Adding strictly correlated electrons to 7 sites of a honeycomb lattice

A finite lattice model has any number of electrons, at most one per site. Along two unit vectors at 60°, the sites are A (3,0), B (2,1), C (2,2), D (3,2), E (0,3), F (1,3), G (3,3):

     A
    B
     C D
  E F   G

The Coulomb pair energy 36/r is rounded to w = 36, 21, 18, 14, 12 at squared distances r² = 1, 3, 4, 7, 9. For 0 ≤ x ≤ 1 the mean occupations are ρ = A x, B 0.5, C 0.9, D 0.5, E x, F 0.5, G x. A plan is a mixture of configurations (lists of occupied sites) with these means, and V(x) is the least mean repulsion of any plan.

The pair energies are
   B  C  D  E  F  G
A 36 21 18 12 14 12
B    36 21 18 21 14
C       36 21 36 21
D          14 21 36
E             36 12
F                18

Lower bounds. For a potential u on the sites, let c be the least of repulsion minus summed u over the 128 configurations. Averaging over a plan gives V(x) ≥ c + Σ u_i ρ_i(x), a line of slope u_A + u_E + u_G. Each u below is optimal at the stated x, and a configuration that attains c is in brackets.
1. At x = 0, u = (35, 57, 87, 57, 35, 57, 35) has c = 71 − 179 = −108 (ACF) and Σuρ = 163.8 + 105x, so V ≥ 55.8 + 105x.
2. At x = 1, u = (99, 125, 150, 125, 99, 125, 99) has c = 328 − 697 = −369 (ABCDEG) and Σuρ = 322.5 + 297x, so V ≥ −46.5 + 297x.
3. Lines 1 and 2 cross at x ≈ 0.53, where u = (68, 92, 107, 92, 68, 92, 68) has c = 131 − 344 = −213 (ABDF) and Σuρ = 234.3 + 204x, so V ≥ 21.3 + 204x.
4. Lines 1 and 3 cross at x ≈ 0.35, where u = (52, 75, 105, 75, 52, 75, 52) has c = 122 − 284 = −162 (ACDE) and Σuρ = 207 + 156x, so V ≥ 45 + 156x.
5. Lines 2 and 3 cross at x ≈ 0.73, where u = (81, 105, 121, 105, 81, 105, 81) has c = 203 − 469 = −266 (ABCEG) and Σuρ = 266.4 + 243x, so V ≥ 0.4 + 243x.
6. Lines 1 and 4 cross at x ≈ 0.21, where u = (50, 72, 102, 72, 50, 72, 50) has c = 99 − 252 = −153 (ACEG) and Σuρ = 199.8 + 150x, so V ≥ 46.8 + 150x.
7. Lines 3 and 4 cross at x ≈ 0.49, where u = (53, 77, 107, 77, 53, 77, 53) has c = 122 − 290 = −168 (ACDE) and Σuρ = 211.8 + 159x, so V ≥ 43.8 + 159x.
8. Lines 3 and 5 cross at x ≈ 0.54, where u = (80, 104, 119, 104, 80, 104, 80) has c = 211 − 472 = −261 (ABDEF) and Σuρ = 263.1 + 240x, so V ≥ 2.1 + 240x.
9. Lines 2 and 5 cross at x ≈ 0.87, where u = (92, 118, 136, 118, 92, 118, 92) has c = 203 − 530 = −327 (ABCEG) and Σuρ = 299.4 + 276x, so V ≥ −27.6 + 276x.
10. Lines 5 and 9 cross at x ≈ 0.85, where u = (84, 110, 128, 110, 84, 110, 84) has c = 203 − 490 = −287 (ABCEG) and Σuρ = 280.2 + 252x, so V ≥ −6.8 + 252x.
11. Lines 5 and 10 cross at x = 0.8, where u = (82, 107, 124, 107, 82, 107, 82) has c = 203 − 477 = −274 (ABCEG) and Σuρ = 272.1 + 246x, so V ≥ −1.9 + 246x.

Upper bounds. At both ends, and wherever the highest line changes, a plan attains it:
x = 0: 0.4 CF + 0.3 BCD + 0.1 BC + 0.1 BDF + 0.1 CD costs 0.4·36 + 0.3·93 + 0.1·36 + 0.1·63 + 0.1·36 = 55.8.
Lines 1 and 6, x = 9/45 = 0.2: 0.2 ACF + 0.2 BCG + 0.2 CDE + 0.1 BCD + 0.1 BCF + 0.1 BDF + 0.1 CDF costs 0.2·71 + 0.2·71 + 0.2·71 + 0.1·93 + 0.1·93 + 0.1·63 + 0.1·93 = 76.8.
Lines 6 and 4, x = 1.8/6 = 0.3: 0.3 ACEG + 0.2 BCD + 0.2 BCF + 0.2 CDF + 0.1 BDF costs 0.3·99 + 0.2·93 + 0.2·93 + 0.2·93 + 0.1·63 = 91.8.
Lines 4 and 7, x = 1.2/3 = 0.4: 0.2 ACDE + 0.2 ACFG + 0.2 BCEG + 0.1 BCD + 0.1 BCF + 0.1 BDF + 0.1 CDF costs 0.2·122 + 0.2·122 + 0.2·122 + 0.1·93 + 0.1·93 + 0.1·63 + 0.1·93 = 107.4.
Lines 7 and 3, x = 22.5/45 = 0.5: 0.4 ACFG + 0.3 BCDE + 0.1 ACDE + 0.1 BCEG + 0.1 BDF costs 0.4·122 + 0.3·146 + 0.1·122 + 0.1·122 + 0.1·63 = 123.3.
Lines 3 and 8, x = 19.2/36 = 8/15: 0.4 ACFG + 0.3 BCDE + 0.1 ACDE + 0.1 BCEG + 1/30 ABDF + 1/30 BDEF + 1/30 BDFG costs 0.4·122 + 0.3·146 + 0.1·122 + 0.1·122 + (1/30)·131 + (1/30)·131 + (1/30)·131 = 130.1.
Lines 8 and 5, x = 1.7/3 = 17/30: 0.4 ACFG + 0.3 BCDE + 0.1 ACDE + 0.1 BCEG + 1/30 ABDEF + 1/30 ABDFG + 1/30 BDEFG costs 0.4·122 + 0.3·146 + 0.1·122 + 0.1·122 + (1/30)·211 + (1/30)·211 + (1/30)·211 = 138.1.
Lines 5 and 11, x = 2.3/3 = 23/30: 4/15 ABCEG + 1/6 ACDEG + 1/6 ACDF + 1/6 ACEFG + 0.1 BDEFG + 1/15 BCDE + 1/15 BCFG costs (4/15)·203 + (1/6)·203 + (1/6)·146 + (1/6)·203 + 0.1·211 + (1/15)·146 + (1/15)·146 = 186.7.
Lines 11 and 10, x = 4.9/6 = 49/60: 0.25 ABCEG + 0.25 ACDEG + 0.25 ACEFG + 0.15 BCDF + 1/30 ABDEF + 1/30 ABDFG + 1/30 BDEFG costs 0.25·203 + 0.25·203 + 0.25·203 + 0.15·171 + (1/30)·211 + (1/30)·211 + (1/30)·211 = 199.
Lines 10 and 9, x = 20.8/24 = 13/15: 7/30 ABCEG + 7/30 ACDEG + 2/15 ABCFG + 2/15 ACDEF + 2/15 ACEFG + 0.1 BDEFG + 1/30 BCDEG costs (7/30)·203 + (7/30)·203 + (2/15)·229 + (2/15)·229 + (2/15)·203 + 0.1·211 + (1/30)·229 = 211.6.
Lines 9 and 2, x = 18.9/21 = 0.9: 0.2 ABCEG + 0.2 ACDEG + 0.2 ACEFG + 0.1 ABCFG + 0.1 ABDEFG + 0.1 ACDEF + 0.1 BCDEG costs 0.2·203 + 0.2·203 + 0.2·203 + 0.1·229 + 0.1·303 + 0.1·229 + 0.1·229 = 220.8.
x = 1: 0.4 ABCEG + 0.3 ACDEFG + 0.1 ABDEFG + 0.1 ACDEG + 0.1 ACEFG costs 0.4·203 + 0.3·328 + 0.1·303 + 0.1·203 + 0.1·203 = 250.5.
Mixing neighbouring plans attains it in between, so V is exact throughout. Its greatest sag below its end-to-end chord is 29.85, and relative to that the largest gap was 61% with 2 lines, 25% with 3 or 4, 2.2% with 5 to 8, 1.5% with 9 and 0.34% with 10.

At a kink two potentials are optimal, so their difference stops a combination of counts n from fluctuating:
x | slope | in every optimal plan
0.2 | 105 → 150 | n(ABCDEFG) = 3
0.3 | 150 → 156 | 3n(BCDF) + 2n(AEG) = 9
0.4 | 156 → 159 | 2n(BCDF) + n(AEG) = 6
0.5 | 159 → 204 | n(ABDEFG) = 3
8/15 | 204 → 240 | n(ABCDEFG) = 4
17/30 | 240 → 243 | 2n(C) + n(ABDEFG) = 5
23/30 | 243 → 246 | 3n(C) + 2n(BDF) + n(AEG) = 8
49/60 | 246 → 252 | 4n(C) + 3n(BDF) + 2n(AEG) = 13
13/15 | 252 → 276 | n(ABCDEFG) = 5
0.9 | 276 → 297 | 2n(C) + n(ABDEFG) = 6
For any bias b between 105 and 150, V(x) − bx is least at x = 0.2. Of the slope's overall rise of 192, the kinks where the total number is sharp carry 45 at x = 0.2 (three electrons), 36 at x = 8/15 (four electrons) and 24 at x = 13/15 (five electrons).